Exact dimer ground states of a spin-½ chain with two dimers per cell

Each cell n ∈ ℤ has spins aₙ, bₙ, cₙ and dₙ of length ½ (ħ = 1), in that order. With Tₙ = aₙ + bₙ and Uₙ = cₙ + dₙ,

H = D + λV, D = Σₙ [0.5 Tₙ² + 0.5 Uₙ²], V = Σₙ [dₙ·Tₙ₊₁ + dₙ·Tₙ + dₙ·Uₙ₊₁].

Singlets on these dimers have energy 0. Bracket the range −λ₋ ≤ λ ≤ λ₊ in which no state is lower.

Bounds are rounded outwards (lower ones down, upper ones up). Percentages come from the printed bounds.

If C is a spin, or a sum of spins, outside a dimer of total spin T, and has length at most ℓ, then −r T²/2 ≤ C·T ≤ ℓ T²/2, with r = 1 for ℓ = ½ and ℓ + 1 otherwise, the triplet being the worst case. H ≥ 0 as long as each dimer's term in D pays for its terms in λV.

For λ > 0, the terms of V, grouped by dimer, obey (dₙ₋₁ + dₙ)·Tₙ ≥ −2 Tₙ²/2 and dₙ₋₁·Uₙ ≥ −Uₙ²/2, so λ₊ ≥ 1/2. H is also the sum of the translates of

0.5 T₂² + 0.25 U₁² + 0.25 U₂² + λ[d₁·T₂ + d₂·T₂ + d₁·U₂],

which on c₁…d₂ first turns negative at |λ| = 0.8939 for total spin 0, 0.7808 for 1 and 1.7863 for 2 (and no sooner for any other), so λ₊ ≥ 0.78.

Any state with ⟨λV⟩ < 0 wins once |λ| > ⟨D⟩/|⟨V⟩|. Trial states that gained little or nothing are left out. As a product state that repeats every cell, couple a₁ with b₁ to a singlet, so that ⟨a₁·b₁⟩ = −3/4; likewise d₁ with c₂. Per cell this has ⟨D⟩ = 3/4 and ⟨V⟩ = −3/4, so λ₊ ≤ 1. The best state of a finite run, with singlets elsewhere, gives λ₊ ≤ 0.9366 on c₁…d₃ (total spin 1). Matrix-product states of bond dimension χ give λ₊ ≤ 0.69586/0.75868 ≤ 0.9172 (χ = 8). Sharing each term among its copies in a cluster, equally or optimally, gives these lower bounds on λ₊:

best cluster tried of each length | equal shares | optimized | short of 0.9172 by | time
d₁…d₂ | 0.719 | 0.719 | 22% | 0.02 s
c₁…d₂ | 0.780 | 0.780 | 15% | 0.03 s
b₁…d₂ | 0.780 | 0.780 | 15% | 0.03 s
a₁…d₂ | 0.652 | 0.847 | 7.7% | 0.05 s
d₁…d₃ | 0.719 | 0.856 | 6.7% | 0.09 s
c₁…d₃ | 0.780 | 0.864 | 5.8% | 0.2 s
b₁…d₃ | 0.780 | 0.864 | 5.8% | 0.9 s
a₁…d₃ | 0.715 | 0.880 | 4.1% | 4 s

So 0.88 ≤ λ₊ ≤ 0.9172. The lower bound comes from the row a₁…d₃, and the upper from the state with χ = 8, by separate certificates that are not printed.

For λ < 0, the terms of −V, grouped by dimer, obey −(dₙ₋₁ + dₙ)·Tₙ ≥ −Tₙ²/2 and −dₙ₋₁·Uₙ ≥ −(1/2) Uₙ²/2, so λ₋ ≥ 1. H is also the sum of the translates of

0.5 T₂² + (1/12) U₁² + (5/12) U₂² + λ[d₁·T₂ + d₂·T₂ + d₁·U₂],

which on c₁…d₂ first turns negative at |λ| = 1.2612 for total spin 1, 1.2653 for 2 and 1.3333 for 3 (and no sooner for any other), so λ₋ ≥ 1.261.

As a product state that repeats every cell, point a₁, b₁, c₁, d₁ up. Per cell this has ⟨D⟩ = 2 and ⟨V⟩ = 3/2, so λ₋ ≤ 4/3. Matrix-product states give λ₋ ≤ 1.3593/1.0573 ≤ 1.2857 (χ = 8) and 1.3569/1.0569 ≤ 1.2839 (χ = 16). The shares printed above for c₁…d₂ are rounded, so its optimized bound below is higher. Clusters give these lower bounds on λ₋:

best cluster tried of each length | equal shares | optimized | short of 1.2839 by | time
d₁…d₂ | 1.236 | 1.236 | 3.7% | 0.02 s
c₁…d₂ | 1.119 | 1.262 | 1.7% | 0.02 s
b₁…d₂ | 1.119 | 1.262 | 1.7% | 0.02 s
a₁…d₂ | 0.940 | 1.263 | 1.6% | 0.05 s
d₁…d₃ | 1.236 | 1.265 | 1.5% | 0.08 s
c₁…d₃ | 1.1929 | 1.268 | 1.2% | 0.2 s
b₁…d₃ | 1.1929 | 1.268 | 1.2% | 0.6 s
a₁…d₃ | 1.085 | 1.268 | 1.2% | 4 s

So 1.268 ≤ λ₋ ≤ 1.2839. The lower bound comes from the row c₁…d₃, and the upper from the state with χ = 16, by separate certificates that are not printed.